Ground-state bootstrap of two coupled Kerr oscillators with one-photon driving

Bosonic modes a and b have, with no cut-off on the number of quanta,
  H = a†²a² − a†a − (a† + a) + b†²b² + b†b + 0.5(a†b† + ab).
Bound its lowest eigenvalue E₀ on both sides.

Bounds, including derived ones, are rounded outwards (lower ones down, upper ones up). Widths and growth factors come from the printed numbers, and keep two significant digits.

Means are taken in a ground state, averaged over complex conjugation, so they are real. The equations of motion are
  [a, H] = 2a†a² − a + 0.5b† − 1
  [b, H] = 2b†b² + 0.5a† + b
Stationarity, ⟨[O, H]⟩ = 0, gives
  O = a: 2⟨a†a²⟩ − ⟨a⟩ + 0.5⟨b⟩ − 1 = 0
  O = b: 2⟨b†b²⟩ + 0.5⟨a⟩ + ⟨b⟩ = 0
  O = a²: 4⟨a†a³⟩ + ⟨b†a⟩ − 2⟨a⟩ = 0
  O = a†b: −2⟨a†b†a²⟩ + 2⟨b†²ab⟩ + 0.5⟨a²⟩ + 2⟨b†a⟩ − 0.5⟨b²⟩ + ⟨b⟩ = 0
  O = ab: 2⟨a†a²b⟩ + 2⟨b†ab²⟩ + 0.5⟨a†a⟩ + 0.5⟨b†b⟩ − ⟨b⟩ + 0.5 = 0
No operator lowers the ground energy, so ⟨O†[H, O]⟩ ≥ 0:
  O = a: −2⟨a†²a²⟩ + ⟨a†a⟩ − 0.5⟨ab⟩ + ⟨a⟩ ≥ 0
  O = a†: 2⟨a†²a²⟩ + 3⟨a†a⟩ + 0.5⟨ab⟩ − ⟨a⟩ − 1 ≥ 0
  O = b: −2⟨b†²b²⟩ − 0.5⟨ab⟩ − ⟨b†b⟩ ≥ 0
  O = b†: 2⟨b†²b²⟩ + 0.5⟨ab⟩ + 5⟨b†b⟩ + 1 ≥ 0
  O = a†a: −0.5⟨ab⟩ + ⟨a⟩ ≥ 0
  O = a†b: 2⟨a†²b†a²b⟩ − 2⟨a†b†²ab²⟩ − 0.5⟨a†a²b⟩ + 2⟨a†b†ab⟩ + 0.5⟨b†ab²⟩ − 2⟨b†²b²⟩ − ⟨b†ab⟩ − ⟨ab⟩ − 2⟨b†b⟩ ≥ 0

For a short certificate, H equals −2.95 + v†Gv, where the positive pivots of G's Gaussian elimination show that it is a sum of squares:
  v = (b², a†a, b, a, b†, a†, 1), G = [1, 0, 0, 0, 0, 0, −0.0631; 0, 1, −0.2402, 0.4157, 0.2402, −0.4157, −1.396; 0, −0.2402, 0.91278, 0.0431, 0.0631, 0.3236, 0.4036; 0, 0.4157, 0.0431, 0.4981, 0.1764, 0, −0.9905; 0, 0.2402, 0.0631, 0.1764, 0.08722, −0.0431, −0.4036; 0, −0.4157, 0.3236, 0, −0.0431, 0.2939, 0.4062; −0.0631, −1.396, 0.4036, −0.9905, −0.4036, 0.4062, 2.56888], pivots ≈ 1.0, 1.0, 0.86, 0.30, 0.0019, 0.0017, 0.017
So E₀ ≥ −2.95.

By themselves, squares O†O with O above degree 2 add nothing, since their leading terms can't cancel. They count in the rows that impose both ⟨O†O⟩ ≥ 0 and ⟨O†[H, O]⟩ ≥ 0. The table has the least and greatest ⟨H⟩ that the constraints allow, for all O up to a degree, from exactly checked semidefinite duals. The width between them is relative to 0.570, the best upper bound's gain over the best coherent state, whose energy is about −2.222.

constraints | free moments | lower | upper | width | seconds
squares only | 37 | −2.7956 | none | — | 0.03
both, degree 2 | 51 | −2.7955 | −2.319 | 0.84 | 0.09
both, degree 3 | 120 | −2.792144 | −2.79202 | 2.2×10⁻⁴ | 1
both, degree 4 | 228 | −2.792131648 | −2.792131647 | 1.8×10⁻⁹ | 25

A trial state with 30 oscillator states a mode gives E₀ ≤ −2.792131647. With constraints left out at degree 3, each bound's distance from the opposite end of the best interval, [−2.792131648, −2.792131647], grows by the factor in brackets:

restriction | lower | upper
O above degree 2 only annihilates | −2.7942 (×170) | −2.756 (×320)
O above degree 2 has at most one creation operator | −2.7932 (×86) | −2.7855 (×59)
no O above degree 2 mixes modes | −2.79261 (×39) | −2.7828 (×84)
⟨O†[H, O]⟩ ≥ 0 only to degree 2, stationarity kept | −2.79236 (×18) | −2.7871 (×45)
⟨O†O⟩ only to degree 2 | −2.7944 (×180) | −2.773 (×170)

With ⟨H⟩ at most the trial state's energy, the constraints bound other means, beside uncertified values.

mean of | certified at degree 3 | an optimum with squares only
a†a | [1.37691, 1.37698] | 1.38
b†b | [0.20936, 0.20939] | 0.21
a†²a² | [1.06100, 1.06115] | 1.06
a† + a | [2.09626, 2.09637] | 2.09
a†² + a² | [1.44028, 1.44035] | 1.43
a†b + b†a | [−0.74521, −0.74515] | −0.74
a†b† + ab | [−1.21049, −1.21044] | −1.21
a†b†ab | [0.38050, 0.38055] | 0.38

The best coherent state, rounded to a = 1 and b = −0.4, gives E₀ ≤ −2.214. On the Fock states |0, 0⟩, |1, 0⟩, |1, 1⟩, |2, 0⟩, |2, 1⟩,
  H = [0, −1, 0.5, 0, 0; −1, −1, 0, −√2, 0.5√2; 0.5, 0, 0, 0, −√2; 0, −√2, 0, 0, 0; 0, 0.5√2, −√2, 0, 1],
and the vector (0.46, 1, −0.27, 0.57, −0.31) gives E₀ ≤ −2.48. The ratio ⟨a†²a²⟩/⟨a†a⟩² is in [0.5595, 0.5598], so the number distribution is narrower than Poisson's. The variance of a + a† is in [0.7993, 0.8001], below the vacuum's 1. The covariance of a†a and b†b is positive, in [0.09217, 0.09229].